Casimir bounds for spins 1/2 on a polyhedron of 2 triangles, 4 quadrilaterals, 2 pentagons and 2 heptagons

All 15 sites have spin s = 1/2. H = Σ J Sᵢ·Sⱼ over 23 bonds:
J = 2 on the path 8–9–…–12, 1–4, 1–9, 2–3, 2–10, 3–4, 3–12, 4–5, 5–8, 6–7, 6–15, 7–15, 13–14, 13–15, 14–15
J = 1 on 1–2, 5–6, 7–8, 11–14, 12–13
Bound E₀, the lowest of its 32,768 energies, by splitting H into solvable pieces.

Bounds are rounded outwards (lower ones down, upper ones up). Gaps, the slack and its shares come from the printed numbers.

If H is a sum of pieces, E₀ is at least the sum of their lowest eigenvalues. S(A) sums the spins on the sites A, so S(A)² = Σ s(s+1) + 2Σ Sᵢ·Sⱼ. Two such spins of sizes a and b, coupled to c (written a ⊗ b → c), have S(A)·S(B) = [c(c+1) − a(a+1) − b(b+1)]/2. Images are under the 4 symmetries generated by (1 2)(3 4)(5 12)(6 13)(7 14)(8 11)(9 10) and (1 2)(3 9)(4 10)(5 11)(6 14)(7 13)(8 12).

Minimizing each bond, E₀ ≥ −5×(1/2)×(1/2 + 1) − 18×2×(1/2)×(1/2 + 1) = −30.75. That would need S₁₅·S(6,7,13,14) = −4×0.75 = −3, below its minimum −1.5.

A star is a site with some of its neighbours. A linear program shares the couplings among stars:
  S₁₅·S(6,7,13,14) ≥ −(1/2)×(2 + 1) = −1.5
  0.5 S₁·S(2,4,9) ≥ −0.5×(1/2)×(3/2 + 1) = −0.625; likewise S₂·S(1,3,10)
  S₃·S(2,4,12) ≥ −(1/2)×(3/2 + 1) = −1.25; likewise S₄·S(1,3,5), S₉·S(1,8,10) and S₁₀·S(2,9,11)
  S₆·S(5,7,15) ≥ −(1/2)×(3/2 + 1) = −1.25; likewise S₇·S(6,8,15), S₁₃·S(12,14,15) and S₁₄·S(11,13,15)
  0.5 S₁·S(4,9) ≥ −0.5×(1/2)×(1 + 1) = −0.5; likewise S₂·S(3,10)
  S₅·S(4,8) ≥ −(1/2)×(1 + 1) = −1; likewise S₈·S(5,9), S₁₁·S(10,12) and S₁₂·S(3,11)
Pairs in several pieces get their full J: 2×0.5 = 1 on 1–2; 1 + 2×0.5 = 2 on 1–4; 2×1 = 2 on 3–4, 3–12, 5–8, 6–7, 6–15 (and pairs equivalent by symmetry). So E₀ ≥ −1.5 − 2×0.625 − 4×1.25 − 4×1.25 − 2×0.5 − 4×1 = −17.75. No weights do better: ⟨Sᵢ·Sⱼ⟩ = −0.25 on 1–2, 3–12, 4–5, 5–6, 7–8, 8–9, 10–11, 11–14, 12–13; −0.5 on 1–4, 1–9, 2–3, 2–10, 3–4, 9–10; −0.75 on 5–8, 11–12; −0.625 on 6–7, 13–14; −0.375 on 6–15, 7–15, 13–15, 14–15 obeys all such inequalities at this energy. But it makes S(6,7,15)² = 2.25 + 2×(−0.625 − 2×0.375) = −0.5, below its minimum 0.75.

Adding triangles:
  0.5 S₁·S(2,4,9) ≥ −0.5×(1/2)×(3/2 + 1) = −0.625; likewise S₂·S(1,3,10)
  S₃·S(2,4,12) ≥ −(1/2)×(3/2 + 1) = −1.25; likewise S₄·S(1,3,5), S₉·S(1,8,10) and S₁₀·S(2,9,11)
  S₅·S(4,6,8) ≥ −(1/2)×(3/2 + 1) = −1.25; likewise S₈·S(5,7,9), S₁₁·S(10,12,14) and S₁₂·S(3,11,13)
  0.5 S₁·S(4,9) ≥ −0.5×(1/2)×(1 + 1) = −0.5; likewise S₂·S(3,10)
  S(6,7,15)² ≥ (1/2)×(3/2) = 0.75; likewise S(13,14,15)²
Pairs in several pieces get their full J: 2×0.5 = 1 on 1–2; 1 + 2×0.5 = 2 on 1–4; 2×1 = 2 on 3–4, 3–12, 5–8 (and pairs equivalent by symmetry). Subtract the squares' s(s+1) terms, 6×0.75 = 4.5. So E₀ ≥ −2×0.625 − 4×1.25 − 4×1.25 − 2×0.5 + 2×0.75 − 4.5 = −15.25. Bicliques such as S(1,3)·S(2,4) gain nothing.

Any state's mean energy bounds E₀ from above. A collinear state with 2, 3, 5, 7, 9, 11, 13 down frustrates 1–4, 2–3, 6–15, 14–15 and gives −14×0.5 − 5×0.25 + 4×0.5 = −6.25. In a coupled state Sᵢ acts as gᵢS(A) (projection theorem), with g = 1 at first. Joining A to B adds the energy K times the product S(A)·S(B), where K = Σ J gᵢgⱼ over the bonds between them:
  Align S(1,3) to 1: g = 1/2.
  Align S(2,9) to 1: g = 1/2.
  Align S(12,14) to 1: g = 1/2.
  S₆ with S₇, 1/2 ⊗ 1/2 → 0: product (0 − 0.75 − 0.75)/2 = −0.75, K = 2, energy −1.5.
  S₅ with S₈, 1/2 ⊗ 1/2 → 0: product (0 − 0.75 − 0.75)/2 = −0.75, K = 2, energy −1.5.
  S(1,3) with S₄, 1 ⊗ 1/2 → 1/2: product (0.75 − 2 − 0.75)/2 = −1, K = 2×2×(1/2) = 2, energy −2; g scales by (2 − 1)/0.75 = 4/3 and −1/3.
  S₁₁ with S(12,14), 1/2 ⊗ 1 → 1/2: product (0.75 − 0.75 − 2)/2 = −1, K = 2×(1/2) + 1×(1/2) = 1.5, energy −1.5; g scales by (0.75 − 1)/0.75 = −1/3 and 4/3.
  S(11,12,14) with S₁₅, 1/2 ⊗ 1/2 → 1: product (2 − 0.75 − 0.75)/2 = 0.25, K = 2×(2/3) = 4/3, energy 1/3; g scales by 1/2 and 1/2.
  S(1,3,4) with S₁₀, 1/2 ⊗ 1/2 → 1: product (2 − 0.75 − 0.75)/2 = 0.25, K = 0, energy 0; g scales by 1/2 and 1/2.
  S(1,3,4,10) with S(2,9), 1 ⊗ 1 → 0: product (0 − 2 − 2)/2 = −2, K = 1×(1/3)×(1/2) + 2×2×(1/3)×(1/2) + 2×2×(1/2)×(1/2) = 11/6, energy −11/3.
  S(11,12,14,15) with S₁₃, 1 ⊗ 1/2 → 1/2: product (0.75 − 2 − 0.75)/2 = −1, K = 1×(1/3) + 2×(1/3) + 2×(1/2) = 2, energy −2.
So E₀ ≤ −3×1.5 − 2×2 + 1/3 − 11/3 = −71/6, with S = 1/2 carried by S(11…15).

method | certified E₀ | relative gap to −13.032
23 bonds | ≥ −30.750 | 136%
+ 67 stars | ≥ −17.750 | 36%
+ 2 triangles | ≥ −15.250 | 17%
+ 4 bicliques | ≥ −15.250 | 17%
+ mixtures of S(A)², S(B)², S(A)·S(B) on pairs, ≤ 6 connected sites, stars or bicliques (0.2 s) | ≥ −15.127 | 16%
SDP, ⟨O†O⟩ ≥ 0 for O linear in the spins (32 moments, <0.1 s) | ≥ −23.029 | 77%
SDP, O quadratic (1103 moments, 2 s) | ≥ −13.490 | 3.5%
collinear | ≤ −6.250 | 52%
coupled | ≤ −11.833 | 9.2%
matrix-product state (70 multiplets kept, S = 1/2, 0.8 s) | ≤ −13.032 | 0

Uncertified ⟨Sᵢ·Sⱼ⟩, averaged over images, in the matrix-product state (coupled state in brackets): −0.373 (−0.333) on 1–2, −0.384 (−0.417) on 1–4, −0.485 (−0.500) on 3–4, −0.176 (0.000) on 3–12, −0.326 (−0.208) on 5–6, −0.529 (−0.625) on 5–8, −0.570 (−0.542) on 6–7, −0.068 (−0.083) on 6–15. The last split's slack, −13.032 + 15.25 = 2.218, divides among its pieces by how far their means in that state (from unrounded correlations) exceed their minima:
piece | mean | minimum | share with images
S₅·S(4,6,8) | −1.03 | −1.25 | 40%
S₃·S(2,4,12) | −1.044 | −1.25 | 37%
0.5 S₁·S(4,9) | −0.384 | −0.5 | 10%
S(6,7,15)² | 0.838 | 0.75 | 8%
0.5 S₁·S(2,4,9) | −0.570 | −0.625 | 5%